Bounds on the lowest ²Σu⁺ and ⁴Σu⁺ levels of He₂H₂³⁺ (line, R = 0.8 bohr)

Three electrons move in the continuum around fixed nuclei: He(1), H(1), H(2) and He(2) lie on a line in that order, with spacing R, where R = 0.8. In atomic units Ĥ = h₁ + h₂ + h₃ + 1/r₁₂ + 1/r₁₃ + 1/r₂₃, with h = −∇²/2 − 2/r_He(1) − 1/r_H(1) − 1/r_H(2) − 2/r_He(2). Energies omit the nuclear repulsion, 1/0.8 + 2·2/0.8 + 2·2/1.6 + 4/2.4 ≈ 10.417. The point group is D∞h, of whose rotations about the z axis only multiples of 45° are used to sort the states. In each of the sectors ²Σu⁺ (transforming like z) and ⁴Σu⁺, the levels are E₀ ≤ E₁ ≤ …, with each multiplet counted once. Enclose E₀.

Bounds are rounded outwards (lower ones and ρ down, upper ones up). Percentage gaps come from the printed numbers.

The simplest bound unites the centres. With the hydrogen-like g_A = −∇²/2 − 6/r_A, h = (1/3)g_He(1) + (1/6)g_H(1) + (1/6)g_H(2) + (1/3)g_He(2), so dropping the repulsion and filling each g's shells gives at least −40.5 for doublets (1s² 2s) and −27 for quartets (1s 2s 2p). The states of h below −0.81 are counted by the eigenvalues above 1 of its Birman–Schwinger kernel. Expanding that in 2024 Sturmians, with a bound on the rest, shows that eigenvalue number 32 is at most 0.969, so there are only 31: 6×σg + 5×σu + 4×πu + 2×πg + 2×δg + δu + φu. Gaussian orbitals |i⟩ approximate those, and 2×πu + 2×σg + πg + 2×σu + δg more allow for correlation. Bounds on their residuals prove h ≥ Σ eᵢ|i⟩⟨i| − 0.81(1 − P), where P projects on all 43. These are the main ones used below, with their radius about the centre of charge, their mean inverse distance from each kind of centre (which shows where they sit) and their e:

orbital | √⟨r²⟩ | ⟨1/r_He(1)⟩ | ⟨1/r_H(1)⟩ | e
1σg | 1.04 | 1.10 | 1.36 | −5.227
1σu | 1.28 | 1.34 | 1.03 | −4.602
2σg | 1.40 | 1.07 | 1.07 | −3.104
1πu | 1.55 | 0.64 | 0.79 | −2.683
3σg | 2.2 | 0.54 | 0.60 | −2.126
1πg | 2.0 | 0.61 | 0.60 | −1.965
2σu | 2.5 | 0.56 | 0.60 | −1.886
1δg | 2.4 | 0.44 | 0.49 | −1.593
4σg | 3.2 | 0.45 | 0.46 | −1.421
5σg | 3.9 | 0.33 | 0.35 | −1.174

Without repulsion a configuration has its bare energy, the sum of its e. Bazley's projection restores part of the repulsion: by Cauchy–Schwarz, 1/r₁₂ is at least the operator that is (Q r₁₂ Q)⁻¹ on a set Q of orbital pairs and 0 elsewhere. One use of it is to split Ĥ into pairs, as half the sum of hᵢ + hⱼ + 2/rᵢⱼ. Each term is then above −8.738 (³Σu⁺) as a triplet and −8.911 (¹Σg⁺) as a singlet. That gives (3/4)(−8.738 − 8.911) ≥ −13.237 for doublets, which have on average 3/2 pairs of each kind, and (3/2)(−8.738) ≥ −13.107 for quartets, whose three pairs are all triplets. With the three projected repulsions kept together, a state with an electron outside P is only known to lie above the other two electrons' bound plus that electron's −0.81. That is a ceiling on the bounds, at −9.599 − 0.81 = −10.409 for doublets and −9.270 − 0.81 = −10.080 for quartets. With all pairs in Q, the sectors with the lowest bounds are:

sector | lowest configuration | bare | configurations | E₀ ≥
²Σu⁺ | (1σg)² 1σu | −5.227 − 5.227 − 4.602 = −15.056 | 1472 | −12.757
²Σg⁺ | 1σg (1σu)² | −5.227 − 4.602 − 4.602 = −14.431 | 1518 | −12.200
²Πu | (1σg)² 1πu | −5.227 − 5.227 − 2.683 = −13.137 | 2239 | −11.081
²Πg | 1σg 1σu 1πu | −5.227 − 4.602 − 2.683 = −12.512 | 2143 | −10.721
²Δg | (1σg)² 1δg | −5.227 − 5.227 − 1.593 = −12.047 | 1688 | ceiling
⁴Σu⁺ | 1σg 1σu 2σg | −5.227 − 4.602 − 3.104 = −12.933 | 633 | −11.092
⁴Πg | 1σg 1σu 1πu | −5.227 − 4.602 − 2.683 = −12.512 | 1034 | −10.793
⁴Σg⁺ | 1σg 1σu 2σu | −5.227 − 4.602 − 1.886 = −11.715 | 632 | −10.298
⁴Πu | 1σg 1σu 1πg | −5.227 − 4.602 − 1.965 = −11.794 | 1036 | −10.252
⁴Δu | 1σg 1σu 1δg | −5.227 − 4.602 − 1.593 = −11.422 | 752 | ceiling

The next bare energies in ²Σu⁺ are 1σg 1σu 2σg at −12.933, (1σg)² 2σu at −12.340 and 1σg 1σu 3σg at −11.955. The next bare energies in ⁴Σu⁺ are 1σg 1σu 3σg at −11.955, 1σg 1σu 4σg at −11.250 and 1σg 1σu 5σg at −11.003. With Q limited to pairs of the lowest orbitals (60 s in all), the ceiling and the first two levels' bounds are:

orbitals | ²Σu⁺ ceiling | E₀ ≥ | E₁ ≥ | ⁴Σu⁺ ceiling | E₀ ≥ | E₁ ≥
2 | −10.478 | −12.965 | −12.420 | −10.125 | −12.420 | −11.442
3 | −10.459 | −12.903 | −11.536 | −10.099 | −11.416 | −11.240
5 | −10.453 | −12.896 | −11.530 | −10.099 | −11.416 | −11.240
8 | −10.443 | −12.876 | −11.520 | −10.096 | −11.235 | −10.708
13 | −10.439 | −12.855 | −11.007 | −10.092 | −11.198 | −10.704
18 | −10.435 | −12.843 | −10.888 | −10.089 | −11.167 | −10.515
31 | −10.433 | −12.833 | −10.865 | −10.087 | −11.152 | −10.509
37 | −10.419 | −12.786 | −10.829 | −10.082 | −11.124 | −10.494
43 | −10.409 | −12.757 | −10.767 | −10.080 | −11.092 | −10.483

For a normalized ψ of K symmetrized correlated Gaussians, λ = ⟨Ĥ⟩ is an upper bound and r = (Ĥ − λ)ψ is the residual. If λ < ρ ≤ E₁, then (Ĥ − E₀)(Ĥ − ρ) ≥ 0, which gives Temple's E₀ ≥ λ − ‖r‖²/(ρ − λ). Even with half its kinetic energy, h is certified to stay above −7.6. So with T the electrons' kinetic energy and any s > 0, Ĥ + c ≥ (T + s)/2 for c = 22.8 + s/2. Dividing the product by Ĥ + c discounts the residual's short wavelengths, and gives the weighted bound E₀ ≥ λ − μ(ρ + c)/(ρ − λ) for a certified μ ≥ 2⟨r|(T + s)⁻¹|r⟩. Both norms are rounded up far enough to cover the rounding of λ.

²Σu⁺ has ρ = −10.767, s = 5 and c = 25.3:

K | λ | ‖r‖² | μ | Temple's bound | weighted bound | seconds
2 | −12.245 | 13.6 | 0.571 | −21.45 | −17.860 | 0.2
4 | −12.485 | 11.9 | 0.305 | −19.42 | −15.066 | 0.5
8 | −12.601 | 8.31 | 0.133 | −17.14 | −13.655 | 1.1
16 | −12.649 | 6.28 | 0.0542 | −15.99 | −13.068 | 2.9
32 | −12.668 | 3.72 | 0.0189 | −14.63 | −12.813 | 8.2
64 | −12.6754 | 2.12 | 0.00528 | −13.79 | −12.7157 | 29
128 | −12.67734 | 0.875 | 0.00119 | −13.136 | −12.68640 | 100

In the last row ρ − λ = 1.91034, so the weighted bound subtracts 0.00119·14.533/1.91034 ≤ 0.00906.

⁴Σu⁺ has ρ = −10.483, s = 5 and c = 25.3:

K | λ | ‖r‖² | μ | Temple's bound | weighted bound | seconds
2 | −10.760 | 13.1 | 0.383 | −58.1 | −31.248 | 0.2
4 | −10.903 | 8.99 | 0.198 | −32.4 | −17.889 | 0.4
8 | −10.998 | 7.74 | 0.106 | −26.1 | −14.048 | 0.9
16 | −11.038 | 4.59 | 0.0383 | −19.31 | −12.061 | 2.7
32 | −11.054 | 2.76 | 0.0134 | −15.89 | −11.402 | 7.6
64 | −11.0590 | 1.79 | 0.00340 | −14.17 | −11.1465 | 27
128 | −11.0603 | 0.950 | 0.000852 | −12.71 | −11.0822 | 95

In the last row ρ − λ = 0.5773, so the weighted bound subtracts 0.000852·14.817/0.5773 ≤ 0.0219.

Here are the lower bounds together. In brackets is each one's gap to the best upper bound, relative to the ionization energy (the ion's ground energy, from a separate trial function, less this level's upper bound: −9.572 + 12.677 = 3.105 for ²Σu⁺) and the mean electron repulsion (1.800 for ⁴Σu⁺).

method | ²Σu⁺ | ⁴Σu⁺
united centres | −40.5 (896%) | −27 (886%)
bare | −15.056 (77%) | −12.933 (104%)
pairs | −13.237 (18%) | −13.107 (114%)
Bazley, 43 orbitals | −12.757 (2.6%) | −11.092 (1.8%)
Temple | −13.136 (15%) | −12.71 (92%)
weighted | −12.68640 (0.29%) | −11.0822 (1.2%)
E₀ ∈ | [−12.68640, −12.67734] | [−11.0822, −11.0603]

⁴Σu⁺ − ²Σu⁺ is in [1.59514, 1.62610], and the first row whose bound on ⁴Σu⁺ proves that order is "Bazley, 43 orbitals". Adding at least 10.416 for the centres puts ²Σu⁺ above −2.271, at least 2.576 above separated ground-state He + He⁺ + H⁺ + H⁺ (at most −(2 − 5/16)² − 2 ≤ −4.847, by a screened 1s² trial function). Adding at least 10.416 for the centres puts ⁴Σu⁺ above −0.667, at least 3.833 above separated ground-state He⁺ + He⁺ + H + H⁺ (−2 − 2 − 1/2 = −4.5). The lowest doublet is ²Σu⁺, as the same methods give ²Σg⁺ ≥ −12.200, ²Πu ≥ −11.081, ²Πg ≥ −10.721 and at least −10.409 in every other sector. The lowest quartet is ⁴Σu⁺, as the same methods give ⁴Πg ≥ −10.793, ⁴Σg⁺ ≥ −10.298, ⁴Πu ≥ −10.252 and at least −10.080 in every other sector. The last trial functions have these means, which are not bounds (Σ runs over the electrons or their pairs, and equivalent centres are averaged):

state | kinetic energy | r₁₂ | Σ1/rᵢⱼ | Σ1/r_He(1) | Σ1/r_H(1)
²Σu⁺ | 6.054 | 1.75 | 2.225 | 3.498 | 3.483
⁴Σu⁺ | 7.318 | 1.99 | 1.800 | 3.403 | 3.283